Extended Bose–Hubbard model on the body-centred tetragonal lattice at fixed chemical potential: moment bootstrap

Each site of the infinite body-centred tetragonal lattice (square layers, each site above the centre of a square) holds any number of bosons, n = b†b. A site has 4 in-plane bonds and 8 interlayer bonds.
H = −Σ_in-plane (b_i†b_j + h.c.) − ½ Σ_interlayer (b_i†b_j + h.c.) + (2/3) Σ_in-plane n_i n_j + (1/3) Σ_interlayer n_i n_j + 4 Σ n_i(n_i − 1) − 6 Σ n_i.
Bound e, the lowest energy per site over all particle numbers.

Bounds and proved ranges are rounded outwards (lower ends down, upper ends up). Gaps come from the rounded bounds.

For a first lower bound, dropping (b_i − b_j)†(b_i − b_j) ≥ 0 and n_i n_j ≥ 0 from every bond leaves 4n(n − 1) − 14n on each site. For n = 0, 1, 2, … this convex function starts 0, −14, −20, −18, −8, so e ≥ −20.

Trial states give the upper bounds −8.574 from a mean-field product with ⟨n⟩ = 1.19 and |⟨b⟩| = 1.04; −8.616 from a product of clusters of 4 sites.

The bootstrap works with the moments of a large periodic lattice's ground state, which stays a ground state when averaged over the space group, complex conjugation and the global phase. Let 1 be a neighbour of site 0 across an in-plane bond and 2 be a neighbour across an interlayer bond, and average over the choices. Then
e = −6⟨n⟩ + 4⟨b†²b²⟩ − 4⟨b₀†b₁⟩ − 4⟨b₀†b₂⟩ + (4/3)⟨n₀n₁⟩ + (4/3)⟨n₀n₂⟩.
Minimizing this under constraints that the ground state obeys gives a lower bound. For any operators O, the matrix ⟨O†O′⟩ is positive (positivity), and ⟨[H, O]⟩ = 0 (stationarity). As no O can lower the energy, the matrix G(O, O′) = ½⟨O†[H, O′] + O′†[H, O]⟩ is positive too (stability). For example,
G(b, b) = 6⟨n⟩ − 8⟨b†²b²⟩ + 4⟨b₀†b₁⟩ + 4⟨b₀†b₂⟩ − (8/3)⟨n₀n₁⟩ − (8/3)⟨n₀n₂⟩
G(b†, b†) = −6 + (46/3)⟨n⟩ + 8⟨b†²b²⟩ − 4⟨b₀†b₁⟩ − 4⟨b₀†b₂⟩ + (8/3)⟨n₀n₁⟩ + (8/3)⟨n₀n₂⟩
G(n, n) = 4⟨b₀†b₁⟩ + 4⟨b₀†b₂⟩
G(b², b²) = 4⟨b†²b²⟩ − 16⟨b†³b³⟩ + 8⟨b₀†²b₀b₁⟩ + 8⟨b₀†²b₀b₂⟩ − (16/3)⟨b₀†²b₁†b₀²b₁⟩ − (16/3)⟨b₀†²b₂†b₀²b₂⟩
G(b†b², b†b²) = −2⟨b†²b²⟩ − 18⟨b†³b³⟩ − 8⟨b†⁴b⁴⟩ + 8⟨b₀†²b₀b₁⟩ + 8⟨b₀†²b₀b₂⟩ − (8/3)⟨b₀†²b₁†b₀²b₁⟩ − (8/3)⟨b₀†²b₂†b₀²b₂⟩ + 4⟨b₀†³b₀²b₁⟩ + 4⟨b₀†³b₀²b₂⟩ − (8/3)⟨b₀†³b₁†b₀³b₁⟩ − (8/3)⟨b₀†³b₂†b₀³b₂⟩
G(b†², b†²) = −8 + (304/3)⟨n⟩ + 92⟨b†²b²⟩ + 16⟨b†³b³⟩ − 16⟨b₀†b₁⟩ − 16⟨b₀†b₂⟩ + (64/3)⟨n₀n₁⟩ + (64/3)⟨n₀n₂⟩ − 8⟨b₀†²b₀b₁⟩ − 8⟨b₀†²b₀b₂⟩ + (16/3)⟨b₀†²b₁†b₀²b₁⟩ + (16/3)⟨b₀†²b₂†b₀²b₂⟩
G(b, b†b²) = −2⟨b†²b²⟩ − 8⟨b†³b³⟩ + 4⟨b₀†²b₀b₁⟩ + 4⟨b₀†²b₀b₂⟩ − (8/3)⟨b₀†²b₁†b₀²b₁⟩ − (8/3)⟨b₀†²b₂†b₀²b₂⟩

The first rung is positivity for the operators 1, b₀², b₀³, and b, b† and n on site 0 and its 12 neighbours. Later rungs add stationarity and stability, which grow with the moments in use, and these groups of operators with their adjoints (not counting any that the first rung has):
hops (24 operators): b_i†b_j, n_j on bonds at site 0
cubics (122 operators): b_i, n_i b_i, n_i b_j, b_i†b_j² on the hops' bonds
pairs (49 operators): b_i², b_i b_j there
quartics (73 operators): b_i†²b_i², b_i†²b_i b_j, n_i n_j there
integers: ⟨O†(n₀ − m)(n₀ − m − 1)O′⟩ is positive, for m = 0…3 and O of degree 2 or less
Each dual certificate is checked in interval arithmetic. Its residual is controlled by a priori bounds ⟨b†ᵏbᵏ⟩ ≤ 2.8, 4.9, 7.3, 12, … for k = 1, 2, …, which follow from G(bᵏ, bᵏ) ≥ 0.

Each row keeps the earlier constraints. Where there was a choice, the first column shows the gap that each candidate would leave, and the best was taken. Gaps to −8.616 are relative to the size of the best trial state's hopping energy, which is 8.74.
gap if added | added | moments | largest matrix | e ≥ | gap | seconds (other candidates excluded)
– | first rung | 19 | 14 | −12.151 | 40% | 0.03
– | stationarity and stability | 85 | 14 | −12.151 | 40% | 0.06
hops 7.5%, cubics 11%, pairs 40%, quartics 35%, integers 34% | hops | 516 | 38 | −9.269 | 7.5% | 1
cubics 4.6%, pairs 5.1%, quartics 4.1%, integers 7.3% | quartics | 1214 | 111 | −8.976 | 4.1% | 7
cubics 3.7%, pairs 4.1%, integers 4.0% | cubics | 4062 | 111 | −8.939 | 3.7% | 120
pairs 3.7%, integers 3.7% | pairs | 4065 | 111 | −8.938 | 3.7% | 130
– | integers | 4065 | 111 | −8.936 | 3.7% | 150
The last rung has 97 stationarity equations. Its gap is 5.2% without hops, 5.2% without stability, 4.0% without quartics, 3.9% without cubics and still 3.7% without any one of pairs, integers or stationarity.

Some optimal moments of the first and last rungs follow. They are uncertified, and quantities at an optimum use their unrounded values. Extremizing a moment on the last rung, with the energy held below the best trial state's, proves a range for it. A dash marks a first-rung moment that isn't in e, or a range that wasn't calculated.
moment | first rung | last rung | proved range
⟨n⟩ | 1.35 | 1.21 | 1.12 to 1.25
⟨b†²b²⟩ | 0.47 | 0.88 | 0.71 to 0.98
⟨b₀†b₁⟩ | 1.35 | 1.13 | 0.99 to 1.17
⟨b₀†b₂⟩ | 1.350 | 1.113 | –
⟨n₀n₁⟩ | 1.822 | 1.382 | –
⟨b†³b³⟩ | – | 0.391 | –
At the last optimum, G(b, b†b²)² ≤ G(b, b) G(b†b², b†b²) reads 1.61² ≤ 1.68 × 4.50. The density is strictly between 1 and 2, which excludes a Mott insulator of integer filling. In all, −8.936 ≤ e ≤ −8.616. Fitted to the last rung's moments, the operator A ≈ b₀ + 0.42n₀b₀ − 0.21 Σ_in-plane b_j + 0.0016 Σ_interlayer b_j + 0.026n₀ Σ_in-plane b_j − 0.0088n₀ Σ_interlayer b_j − 0.077 Σ_in-plane n_j b_j − 0.042 Σ_interlayer n_j b_j has ⟨A†A⟩ = 0.00022 before rounding, against 1.2 for its first term alone, so its square is a nearly tight constraint.

With stationarity, stability, hops, quartics and cubics added, at other chemical potentials:
coefficient of Σ n | e ≥ | trial state's e | ⟨n⟩
−2 | −4.75 | −4.48 | 0.79 to 0.94
−4 | −6.69 | −6.39 | 0.96 to 1.10
−8 | −11.51 | −11.15 | 1.27 to 1.41
−10 | −14.39 | −14.01 | 1.43 to 1.57